Concavity in a coupling for atoms coupled to cavities on a square pyramid

The bonds ⟨ij⟩ are 1–2, 1–4, 1–5, 2–3, 2–5, 3–4, 3–5, 4–5. N bosonic excitations hop by −Σ t(bᵢ†bⱼ + bⱼ†bᵢ). On sites 1, 2, 3 and 4 a two-level atom holds at most one, at energy δ, and elsewhere a cavity holds any number, at energy 0. Bound the lowest eigenvalue E(δ) over the whole range given, and at its midpoint the ground-state mean O of dH/dδ, which is the number of excited atoms.
  (a) N = 3; t = 1; 0 ≤ δ ≤ 4
  (b) N = 3; t = 1; 1 ≤ δ ≤ 3
  (c) N = 3; t = 3; 1 ≤ δ ≤ 3
  (d) N = 3; t = 1 on 1–2, 1–4, 2–3, 3–4 and 2 elsewhere; −3 ≤ δ ≤ 1

Bounds are rounded outwards (lower ones down, upper ones up). Percentages come from the rounded numbers as printed.

(a) Use the symmetric wavefunction ψ of the N positions, labelled by the sites' occupations. A hop from a site with n bosons then carries a factor n. No off-diagonal element is positive, so by Perron–Frobenius some ground state is nonnegative and has every symmetry. Up to the site permutations (1 2 3 4) and (1 3), the amplitudes (with their weights) are ψ₁ on 11100 (24), ψ₂ on 11001 (24), ψ₃ on 10101 (12), ψ₄ on 10002 (12), ψ₅ on 00003 (1). The weight w counts the configurations that share an amplitude, times N!/Π nᵢ!. H is symmetric for the squared norm Σ wψ², and ⟨H⟩ = Σ wψ(Hψ)/Σ wψ². On the amplitudes, H acts as
  (Hψ)₁ = (−2 + 3δ)ψ₁ − 2ψ₂ − ψ₃
  (Hψ)₂ = −2ψ₁ + 2δψ₂ − 2ψ₃ − 2ψ₄
  (Hψ)₃ = −2ψ₁ − 4ψ₂ + 2δψ₃ − 2ψ₄
  (Hψ)₄ = −4ψ₂ − 2ψ₃ + (−2 + δ)ψ₄ − ψ₅
  (Hψ)₅ = −12ψ₄

For any positive ψ, the lowest level is a weighted average of the entry-by-entry ratios Hψ/ψ, as the overlap of ψ with that nonnegative ground state shows. So the least ratio is a lower bound (Barta). Barta's bound at the two ends:
  at δ = 0, ψ = (11, 18, 22, 32, 53) gives Hψ = (−80, −130, −158, −233, −384) and E ≥ −233/32 ≥ −7.29
  at δ = 4, ψ = (1, 4, 5, 16, 58) gives Hψ = (−3, −12, −10, −52, −192) and E ≥ −96/29 ≥ −3.32
A minimum of linear functions is concave, so in between E lies above the chord through these bounds: E ≥ −7.29 + 0.9925δ.

The trial state (1, 2, 2, 6, 15) gives
  E ≤ [−192 − 864 − 528 − 2808 − 1080 + (72 + 192 + 96 + 432)δ]/(24 + 96 + 48 + 432 + 225) = (−5472 + 792δ)/825,
so −5.305 ≤ E(2) ≤ −4.71. The midpoint's ground state is a trial state at both ends, so E(midpoint ± s) ≤ E(midpoint) ± sO. Thus (−3.32 + 4.71)/2 ≤ O ≤ (−4.71 + 7.29)/2, or 0.695 ≤ O ≤ 1.290. Numerically (uncertified) E(2) ≈ −4.766 and O ≈ 0.981, so the range is 61% of |O|.

(b) Now
  (Hψ)₁ = (−2 + 3δ)ψ₁ − 2ψ₂ − ψ₃
  (Hψ)₂ = −2ψ₁ + 2δψ₂ − 2ψ₃ − 2ψ₄
  (Hψ)₃ = −2ψ₁ − 4ψ₂ + 2δψ₃ − 2ψ₄
  (Hψ)₄ = −4ψ₂ − 2ψ₃ + (−2 + δ)ψ₄ − ψ₅
  (Hψ)₅ = −12ψ₄

Barta's bound at the two ends:
  at δ = 1, ψ = (5, 10, 12, 22, 45) gives Hψ = (−27, −58, −70, −131, −264) and E ≥ −131/22 ≥ −5.96
  at δ = 3, ψ = (1, 3, 4, 10, 30) gives Hψ = (−3, −12, −10, −40, −120) and E ≥ −4
The chord gives E ≥ −6.94 + 0.98δ.

The trial state (1, 2, 2, 6, 15) gives
  E ≤ [−192 − 864 − 528 − 2808 − 1080 + (72 + 192 + 96 + 432)δ]/(24 + 96 + 48 + 432 + 225) = (−5472 + 792δ)/825,
so −4.980 ≤ E(2) ≤ −4.71. The ends then give (−4 + 4.71) ≤ O ≤ (−4.71 + 5.96), or 0.710 ≤ O ≤ 1.250. Numerically E(2) ≈ −4.766 and O ≈ 0.981, so the range is 55% of |O|.

(c) Now
  (Hψ)₁ = (−6 + 3δ)ψ₁ − 6ψ₂ − 3ψ₃
  (Hψ)₂ = −6ψ₁ + 2δψ₂ − 6ψ₃ − 6ψ₄
  (Hψ)₃ = −6ψ₁ − 12ψ₂ + 2δψ₃ − 6ψ₄
  (Hψ)₄ = −12ψ₂ − 6ψ₃ + (−6 + δ)ψ₄ − 3ψ₅
  (Hψ)₅ = −36ψ₄

Barta's bound at the two ends:
  at δ = 1, ψ = (8, 14, 17, 27, 48) gives Hψ = (−159, −284, −344, −549, −972) and E ≥ −61/3 ≥ −20.34
  at δ = 3, ψ = (5, 10, 12, 22, 45) gives Hψ = (−81, −174, −210, −393, −792) and E ≥ −393/22 ≥ −17.87
The chord gives E ≥ −21.575 + 1.235δ.

The trial state (2, 4, 5, 8, 15) gives
  E ≤ [−2448 − 8640 − 6480 − 16416 − 4320 + (288 + 768 + 600 + 768)δ]/(96 + 384 + 300 + 768 + 225) = (−38304 + 2424δ)/1773,
so −19.105 ≤ E(2) ≤ −18.86. The ends then give (−17.87 + 18.86) ≤ O ≤ (−18.86 + 20.34), or 0.990 ≤ O ≤ 1.480. Numerically E(2) ≈ −18.891 and O ≈ 1.326, so the range is 37% of |O|.

(d) Now
  (Hψ)₁ = (−2 + 3δ)ψ₁ − 4ψ₂ − 2ψ₃
  (Hψ)₂ = −4ψ₁ + 2δψ₂ − 2ψ₃ − 4ψ₄
  (Hψ)₃ = −4ψ₁ − 4ψ₂ + 2δψ₃ − 4ψ₄
  (Hψ)₄ = −8ψ₂ − 4ψ₃ + (−2 + δ)ψ₄ − 2ψ₅
  (Hψ)₅ = −24ψ₄

Barta's bound at the two ends:
  at δ = −3, ψ = (20, 20, 23, 26, 36) gives Hψ = (−346, −350, −402, −454, −624) and E ≥ −35/2 = −17.5
  at δ = 1, ψ = (7, 13, 15, 28, 60) gives Hψ = (−75, −144, −162, −312, −672) and E ≥ −56/5 = −11.2
The chord gives E ≥ −12.775 + 1.575δ.

The trial state (3, 4, 5, 7, 12) gives
  E ≤ [−2304 − 4800 − 3360 − 7560 − 2016 + (648 + 768 + 600 + 588)δ]/(216 + 384 + 300 + 588 + 144) = (−20040 + 2604δ)/1632,
so −14.350 ≤ E(−1) ≤ −13.87. The ends then give (−11.2 + 13.87)/2 ≤ O ≤ (−13.87 + 17.5)/2, or 1.335 ≤ O ≤ 1.815. Numerically E(−1) ≈ −13.887 and O ≈ 1.583, so the range is 30% of |O|.